The mixture A₅B₄ in a three-dimensional trap, with Gaussian forces

Five bosons A of mass 3 and four bosons B of mass 2 move in ℝ³, each with p²/2m + ½mx² (ħ = ω = 1). A pair at distance r has V = −exp(−r²/4) for AA, V = −2 exp(−r²/4) for AB and V = 0.5 exp(−r²/4) for BB. E is the ground-state energy.

Bounds, including those on the pairs' levels, are rounded outwards (lower ones down, upper ones up). The gap and percentages come from the printed numbers.

The total mass is 15 + 8 = 23. Post's identity makes H − 3/2 a sum of pair terms ½wp² + ½kr² + V, with k = mm′/23 and w = (m + m′)²/(23mm′). Bazley's projection certifies their levels.
pair | number | k | w | √(wk) | first order | level ≥
AA | 10 | 9/23 | 4/23 | 0.26087 | 0.3913 − 0.7936 | −0.4313
AB | 20 | 6/23 | 25/138 | 0.2174 | 0.3261 − 1.5057 | −1.3165
BB | 6 | 4/23 | 4/23 | 0.1739 | 0.2609 + 0.3578 | 0.5896
So E ≥ 1.5 − 10 × 0.4313 − 20 × 1.3165 + 6 × 0.5896 = −25.6054.

The internal kinetic energy of A₅ and B₄ can be reshared, since any normalized mix of pᵢ − P/N, pⱼ − P′/N′ and two species' relative momentum is conjugate to r, with P and P′ their total momenta. A share s from N bosons of total mass M gives like pairs w = 4s/M, and n unlike pairs √w = Σ√(s(N − 1)²/Mn) + √((M + M′)²/23MM′n). A gives 0.493 (was 15/23) to AA and 0.507 (was 8/23) to AB; B gives 0.989 (was 15/23) to AB and 0.011 (was 8/23) to BB (0.32 s to optimize).
pair | w, rounded down | √(wk) | first order | level ≥
AA | 0.493 × 4/15 ≥ 0.13146 | 0.2268 | 0.3402 − 0.8163 | −0.5032
AB | [√(0.507 × 4/75) + √(0.989 × 9/160) + √(23/2400)]² ≥ 0.24819 | 0.25445 | 0.3817 − 1.4417 | −1.2065
BB | 0.011 × 1/2 ≥ 0.0055000 | 0.03093 | 0.0464 + 0.4684 | 0.4866
Now E ≥ 1.5 − 10 × 0.5032 − 20 × 1.2065 + 6 × 0.4866 = −24.7424.

From above take exp(−½Σar²), with a = 0.57 for AA, 0.51 for AB and 0.15 for BB. A pair has ⟨r²⟩ = (3/2)R and ⟨exp(−r²/4)⟩ = (1 + R/4)^(−3/2), where R is its resistance in a network of conductances a. Modes within A have stiffness 5 × 0.57 + 4 × 0.51 = 4.89 and within B have stiffness 5 × 0.51 + 4 × 0.15 = 3.15. Energies are rounded up.
pair | R | (3/4)a(1/m + 1/m′) | (3/4)kR | ⟨V⟩ | all such pairs
AA | 2/4.89 ≈ 0.408998 | 0.285000 | 0.120033 | −0.864132 | −4.590990
AB | (4/5)/4.89 + (3/4)/3.15 + 1/10.20 ≈ 0.4997336 | 0.318750 | 0.097774 | −1.676253 | −25.194580
BB | 2/3.15 ≈ 0.63492 | 0.112500 | 0.082816 | 0.400864 | 3.577080
With the centre of mass, E ≤ −24.7084.

So −24.7424 ≤ E ≤ −24.7084. The gap 0.0340 is 0.076% of the trial state's Σ|⟨V⟩| = 44.6, and resharing closed 96% of Post's. Gaussians of the unrounded widths overshoot the reshared levels by totals of 0.0016 for AA, 0.0101 for AB and 0.0215 for BB, leaving 0.0008 for the trial state's extra kinetic energy and rounding. Attraction wins, as E is below the free 13.5. Without the trap this state has internal energy −29.861 or less, so some of the atoms bind by themselves.

Changing only AB gives:
V for AB | A's share to AB | Post | reshared | upper
2 exp(−r²/4) | 0.069 | 28.610 | 29.096 | 31.866
−exp(−r²/4) | 0.388 | −8.676 | −8.236 | −8.211
−4 exp(−r²/4) | 0.649 | −60.830 | −59.040 | −58.990